Cutting planes from counting electrons and coupling spins: 8 electrons in 7 orbitals of formic anhydride with its C4–O5 bond stretched to 2.40 Å

Formic anhydride (C₂H₂O₃, SMILES O=COC=O, with its heavy atoms numbered from the left), with its C4–O5 bond stretched from 1.18 to 2.40 Å. It lies in the xy plane. Bond lengths in Å: O3–C4 1.36. We keep 8 electrons in 7 localized RHF/6-31G orbitals, and freeze the other 30. Filled in the mean field: 1 = σ(O3–C4), 2 = sp(C4), 3 = pz(O5), 4 = p(O5). Empty: 5 = pz(C4), 6 = p′(O5), 7 = σ*(O3–C4).

H = Σ h_pq E_pq + ½ Σ (pq|rs)(E_pq E_rs − δ_qr E_ps), where E_pq = a_p†a_q + b_p†b_q, and a and b annihilate up and down electrons. Our bounds are for this finite model, defined by these rounded integrals, with h_pq = h_qp, (pq|rs) = (qp|rs) = (rs|pq) and all others zero. Repulsion integrals under 4 were replaced by their mean field. All energies are in millihartree.
h11 = −3484, h22 = −3100, h33 = −3595, h44 = −3597, h55 = −2670, h66 = −3610, h77 = −2389, h12 = −129, h14 = −2, h16 = 45, h17 = 121, h24 = −1, h26 = −165, h27 = 52, h35 = 49, h47 = 25, h67 = −14
(11|11) = 845, (11|22) = 405, (11|33) = 177, (11|44) = 177, (11|55) = 492, (11|66) = 205, (11|77) = 697, (22|22) = 640, (22|33) = 285, (22|44) = 284, (22|55) = 519, (22|66) = 333, (22|77) = 475, (33|33) = 791, (33|44) = 713, (33|55) = 209, (33|66) = 695, (33|77) = 193, (44|44) = 793, (44|55) = 208, (44|66) = 696, (44|77) = 194, (55|55) = 580, (55|66) = 244, (55|77) = 531, (66|66) = 755, (66|77) = 228, (77|77) = 664
(12|12) = 14, (15|15) = 18, (17|17) = 174, (25|25) = 70, (26|26) = 53, (27|27) = 44, (34|34) = 39, (36|36) = 38, (46|46) = 38, (56|56) = 5, (57|57) = 35, (67|67) = 5
(11|12) = 11, (11|14) = 4, (11|16) = 21, (11|17) = 116, (11|26) = −63, (11|27) = −61, (11|35) = 11, (11|47) = 7, (11|67) = 16, (22|12) = 12, (22|17) = −91, (22|26) = −89, (22|27) = 14, (22|35) = 10, (22|47) = 4, (22|67) = −5, (33|12) = −4, (33|16) = −18, (33|17) = −19, (33|26) = 99, (33|27) = 9, (33|35) = −31, (33|47) = −15, (33|67) = −5, (44|12) = −4, (44|16) = −18, (44|17) = −19, (44|26) = 100, (44|27) = 10, (44|35) = −27, (44|47) = −17, (44|67) = −5, (55|12) = 13, (55|16) = 7, (55|17) = −67, (55|26) = −84, (55|27) = −8, (55|35) = 13, (55|47) = 5, (66|16) = −19, (66|17) = −27, (66|26) = 100, (66|27) = 10, (66|35) = −24, (66|47) = −14, (66|67) = −6, (77|12) = 10, (77|16) = 16, (77|17) = 26, (77|26) = −78, (77|27) = −33, (77|35) = 12, (77|47) = 7, (77|67) = 6
(12|17) = −17, (12|26) = −5, (12|27) = −20, (12|67) = 6, (15|25) = 15, (15|57) = −16, (16|17) = 8, (16|26) = −5, (17|26) = 20, (17|27) = −13, (17|67) = 9, (23|25) = 5, (23|36) = 9, (24|46) = 9, (25|56) = −18, (25|57) = −21, (26|35) = −8, (26|47) = −4, (27|67) = −12, (56|57) = 4

How far can a lower bound on the energy E of the lowest singlet be raised by linear inequalities that can be derived by hand, with no new matrix conditions? The variational 2-RDM (two-electron reduced density matrix) lower bound, or bootstrap, is a semidefinite program. Its unknowns are the one- and two-body moments (expectation values), and it minimizes ⟨H⟩ under conditions that the true state meets. The moments that it finds, the minimizer, need not be those of any state. They can be taken real, and averaged over spin rotations and the changes of orbitals' signs that leave H unchanged. We start with the sum rules ⟨N⟩ = 8, ⟨E_pq N⟩ = 8⟨E_pq⟩ and ⟨S²⟩ = 0, and with ⟨O†O⟩ ≥ 0 for every O that removes two electrons (the P condition), adds two (Q) or moves one (G). At each step we try several further conditions, and keep the cheapest that gains at least three quarters as much as the best.

For orbital 1, say, n1 = E11, m1 = 2 − n1, q1 = n1 − 1, S1 is its spin, and z1, s1 and d1 project on zero, single and double occupation. A configuration lists the number of electrons in each orbital. The upper bound comes from a truncated configuration-interaction (CI) trial state, here multireference CISD (up to two electrons moved from 2112110, 2212100 or 2222000), at −16500.055. Its main configurations, with their weights rounded down, are 2112110 65.4%, 2212100 19.5%, 2222000 10.0%, 1212110 1.6%, 2122010 0.88%, 2012120 0.70%. We build several such states with the help of full CI, which is affordable here, and pick one with a small error. Full CI also guides the search, by showing how much is left to gain. Numbers are computed in floating point unless they are called proved. Proved bounds are rounded outwards. Unproved energies and gains can be off by 1 in their last digit, as we round them so that they add up. Working uses the printed numbers, an expectation value given without working uses the unrounded moments, and a 0 may be a small number rounded.

Step 1. P, Q and G give −16517.313, which leaves a gap of 17.258. We show a few of the moments, rounded, in units of 10⁻³. We mostly pick ones that differ a lot from the trial state's, or that a test below depends on.
moment | meaning | trial state | minimizer
m2 | holes in sp(C4) | 687 | 536
s3 | pz(O5) singly occupied | 880 | 639
s5 | pz(C4) singly occupied | 880 | 652
z2 | sp(C4) empty | 9 | 40
m1q5 | holes in σ(O3–C4) times excess electrons in pz(C4) | −2 | 15
m2n6 | holes in sp(C4) times electrons in p′(O5) | 701 | 705
E62² | a pair from sp(C4) to p′(O5) | −90 | −237
Against the trial state, the minimizer changes the terms of H that move no electrons by −21.16. Among the others, it saves most on moving a pair from sp(C4) to p′(O5) (−7.78), then a pair from σ(O3–C4) to σ*(O3–C4) (−6.69), then a pair from pz(O5) to p′(O5) (−6.23).

To find the numbered tests, we scan thousands of simple inequalities at the minimizer, and pick a few that it breaks, favouring short ones with a large estimated gain. For contrast, we sometimes add one that it meets.

(1) X = n6 − m2, the electrons in sp(C4) and p′(O5) less 2, takes integer values, so X² ≥ X.
⟨X⟩ = ⟨n6 − m2⟩ = 657 − 536 = 121
⟨X²⟩ = ⟨m2 + n6 + 2 z2 + 2 d6 − 2 m2n6⟩ = 536 + 657 + 2(40) + 2(93) − 2(705) = 49
⟨½X(X − 1)⟩ = ½(49) − ½(121) = −36, which is impossible. The trial state gives 10.3. Mixing in 36/46.3 ≈ 78% of the trial state would repair it, so alone it can close at most that much of the gap.

(2) The spin of pz(C4) can couple to sp(C4) only while that holds one electron, and S2·S5 is −¾ in a singlet and ¼ in a triplet. So S2·S5 ≤ ¼ s2.
⟨¼ s2 − S2·S5⟩ = ¼(456) − 124 = −10, which is impossible. The trial state gives 3.6. So alone it can close at most 10/13.6 ≈ 74% of the gap.

(3) Let F be the part of H on sp(C4), pz(O5) and p′(O5), with the mean field of electrons outside (2 in orbital 1, 2 in orbital 4, 1 in orbital 5), which makes h22 = −1252, h33 = −1645, h66 = −1604.5, h23 = 0, h26 = −175 and h36 = 0.
Diagonalizing it for each number of electrons and spin that can occur there, and rounding down to eighths, shows that F is at least: (0, 0) 0, (1, ½) −1676.625, (2, 0) −2676.75, (2, 1) −2687.875, (3, ½) −3325.875, (3, 3/2) −3279.5, (4, 0) −3290.625, (4, 1) −3295.375, (5, ½) −2863.75, (6, 0) −1747.
With X = n2 + n3 + n6 − 3 and T = S2 + S3 + S6, it follows that F ≥ L = −3258.375 − 296 X + 263 X² − 90 T². This is a subsystem constraint.
As plain numbers, the minimizer has ⟨F⟩ = −3296.67, ⟨X⟩ = 0.431, ⟨X²⟩ = 0.4795 and ⟨T²⟩ = 0.4487, so ⟨F − L⟩ = −3296.67 + 3258.375 + 296(0.431) − 263(0.4795) + 90(0.4487) ≈ 3.56, so it holds. The trial state gives 6.4.

(4) An odd number of electrons in σ(O3–C4), pz(C4) and σ*(O3–C4) leaves a net spin. With Y = m1 − q5 − n7 and T = S1 − S5 + S7, Y + 2Tz is odd, so its square is at least 1, and averaging over rotations gives 3Y² + 4T² ≥ 3.
⟨Y²⟩ = ⟨1 + m1 + n7 + 2 z1 − s5 + 2 d7 − 2 m1q5 − 2 m1n7 + 2 q5n7⟩ = 1000 + 32 + 23 + 2(10) − 652 + 2(10) − 2(15) − 2(39) + 2(−12) = 311
⟨T²⟩ = ⟨¾ s1 + ¾ s5 + ¾ s7 − 2 S1·S5 + 2 S1·S7 − 2 S5·S7⟩ = ¾(13) + ¾(652) + ¾(2) − 2(2) + 2(−1) − 2(1) ≈ 492
⟨3Y² + 4T² − 3⟩ = 3(311) + 4(492) − 3000 = −99, which is impossible. The trial state gives 85. So alone it can close at most 99/184 ≈ 54% of the gap.

A condition's cost is its number of Lagrange multipliers: one for an equation or inequality, and r(r + 1)/2 for each spin block with r rows, which makes 3724 for P, Q and G. Its gain is the rise in the bound when we add it and solve again.
condition | cost | gain
(1) alone | 1 | 0.636
(2) alone | 1 | 0.581
(4) alone | 1 | 0.766
(1), (2) and (4) | 3 | 1.881
(1) for every choice of orbitals | 21 | 0.636
(2) for every choice of orbitals | 42 | 0.705
(4) for every choice of orbitals | 105 | 0.900
We keep (1), (2) and (4), and the gap falls to 15.377.

Step 2. The unit is now 10⁻⁴.
moment | meaning | trial state | minimizer
q3 | excess electrons in pz(O5) | 1106 | 3275
s3 | pz(O5) singly occupied | 8800 | 6254
m1n6 | holes in σ(O3–C4) times electrons in p′(O5) | 266 | 451
S2·S7 | spin correlation of sp(C4) and σ*(O3–C4) | 3 | 26
E62² | a pair from sp(C4) to p′(O5) | −902 | −2207

(5) An odd number of electrons in σ(O3–C4), p′(O5) and σ*(O3–C4) leaves a net spin. With Y = m1 − n6 − n7 + 1 and T = S1 + S6 − S7, Y + 2Tz is odd, so 3Y² + 4T² ≥ 3.
⟨Y²⟩ = ⟨1 + 3 m1 − n6 − n7 + 2 z1 + 2 d6 + 2 d7 − 2 m1n6 − 2 m1n7 + 2 n6n7⟩ = 10000 + 3(332) − 6468 − 212 + 2(91) + 2(961) + 2(94) − 2(451) − 2(369) + 2(165) = 5298
⟨T²⟩ = ⟨¾ s1 + ¾ s6 + ¾ s7 + 2 S1·S6 − 2 S1·S7 − 2 S6·S7⟩ = ¾(151) + ¾(4547) + ¾(24) + 2(−106) − 2(−7) − 2(14) = 3315.5
⟨3Y² + 4T² − 3⟩ = 3(5298) + 4(3315.5) − 30000 = −844, which is impossible. The trial state gives 501. So alone it can close at most 844/1345 ≈ 63% of the gap.

(6) An orbital that is empty or doubly occupied acts as a spin ½ (Anderson's pseudospin), which adding a pair flips. W = ¼[(n2 − 1)(n3 − 1) + (E23² + E32²)] is a product of the pseudospins of sp(C4) and pz(O5). It is ¼ or −¾ if neither is singly occupied, and otherwise 0. So W ≤ ¼(1 − s3).
⟨¼(1 − s3) − W⟩ = ⟨¼ − ¼ q3 − ¼ s3 + ¼ m2q3 − ½ E32²⟩ = 2500 − ¼(3275) − ¼(6254) + ¼(−250) − ½(505) ≈ −197, which is impossible. The trial state gives 32.

(7) The spin of sp(C4) can couple to σ*(O3–C4) only while that holds one electron. So S2·S7 ≤ ¼ s7.
⟨¼ s7 − S2·S7⟩ = ¼(24) − 26 = −20, which is impossible. The trial state gives 3.8. So alone it can close at most 20/23.8 ≈ 84% of the gap.

condition | cost | gain
(5) alone | 1 | 0.127
(6) alone | 1 | 0.209
(7) alone | 1 | 0.121
(6) for every choice of orbitals | 42 | 0.209
(7) for every choice of orbitals | 42 | 0.174
(5) for every choice of orbitals | 105 | 0.177
We keep (6) alone, and the gap falls to 15.168.

Step 3. The unit is now 10⁻³.
moment | meaning | trial state | minimizer
d7 | σ*(O3–C4) doubly occupied | 5 | 10
m2 | holes in sp(C4) | 687 | 535
q5 | excess electrons in pz(C4) | −117 | −330
s3 | pz(O5) singly occupied | 880 | 580
E62² | a pair from sp(C4) to p′(O5) | −90 | −219

(8) The spin of σ*(O3–C4) can't pair fully with pz(O5) and p(O5) at once. They have spin j ≤ 1, and its product with a spin ½ is at least −(j + 1)/2. So S7·(S3 + S4) ≥ −s7.
⟨s7 + S3·S7 + S4·S7⟩ = 2 + (−2) + (−3) = −3, which is impossible. The trial state gives 1.6. So alone it can close at most 3/4.6 ≈ 65% of the gap.

(9) W = 3 S2·S6 − 5 S2·S5 vanishes unless sp(C4) has an unpaired electron. If only orbital 6 has one too, W ≥ −9/4, and if only 5 has, W ≥ −5/4. If both have, W is −½ in the quartet and −3 or 4 in the doublets. So W ≥ −3 s2.
⟨3 s2 + 3 S2·S6 − 5 S2·S5⟩ = 3(465) + 3(−300) − 5(116) = −85, which is impossible. The trial state gives 107. So alone it can close at most 85/192 ≈ 44% of the gap.

(10) X = m1 − q5 − n7, or 3 less the electrons in σ(O3–C4), pz(C4) and σ*(O3–C4), takes integer values, so X² ≥ X.
⟨X⟩ = ⟨m1 − q5 − n7⟩ = 34 − (−330) − 21 = 343
⟨X²⟩ = ⟨1 + m1 + n7 + 2 z1 − s5 + 2 d7 − 2 m1q5 − 2 m1n7 + 2 q5n7⟩ = 1000 + 34 + 21 + 2(9) − 654 + 2(10) − 2(11) − 2(37) + 2(−6) = 331
⟨½X(X − 1)⟩ = ½(331) − ½(343) = −6, which is impossible. The trial state gives 2.1. So alone it can close at most 6/8.1 ≈ 74% of the gap.

A triangle inequality says that the probabilities of an occupation pattern on three spin orbitals and of its opposite have a nonnegative sum.
condition | cost | gain
(8) alone | 1 | 0.089
(9) alone | 1 | 0.193
(10) alone | 1 | 0.186
(8), (9) and (10) | 3 | 0.556
(10) for every choice of orbitals | 35 | 0.186
(7) for every choice of orbitals | 42 | 0.140
(8) for every choice of orbitals | 105 | 0.089
(5) for every choice of orbitals | 105 | 0.178
(9) for every choice of orbitals | 210 | 0.327
all triangle inequalities | 728 | 0.221
We keep (8), (9) and (10), and the gap falls to 14.612.

In one more step we solve with 6 conditions, but the one that we would keep narrows the gap by under 1%. We stop without it.

Erdahl's T1 condition is ⟨O†O + OO†⟩ ≥ 0 for any sum O of products of three annihilators. The three-body terms cancel. T2 is like T1, but for products of a creator followed by two annihilators. T2′ extends T2 by letting each of its two squares add its own single annihilators, on any of the same orbitals, to O.
These three additions cost 7, and close 15% of the gap. Leaving out each addition in turn would lose 1.063, 0.282 and 0.556. For comparison, P, Q and G would leave 5.255 with all of T1 at a cost of 6958, or 2.540 with all of T2′ at a cost of 74781. On top of all of T2′, our inequalities would still gain 0.092, so it doesn't imply them all.

For the conditions that we kept, the Lagrange multipliers write H as a constant plus terms with nonnegative expectation values (a sum-of-squares certificate, too long to print). Rounding them and the trial state, checking in exact arithmetic and rounding the result outwards proves −16514.667 ≤ E ≤ −16500.054.
Evaluating the certificate in the trial state shows where the remaining gap is, rounded so as to add up: 1.385 in P, 2.964 in Q, 8.436 in G, 0.924 in (1), (2) and (4), 0.077 in (6) and 0.826 in (8), (9) and (10). Full CI gives −16500.563, so 0.508 of the gap is the trial state's own error.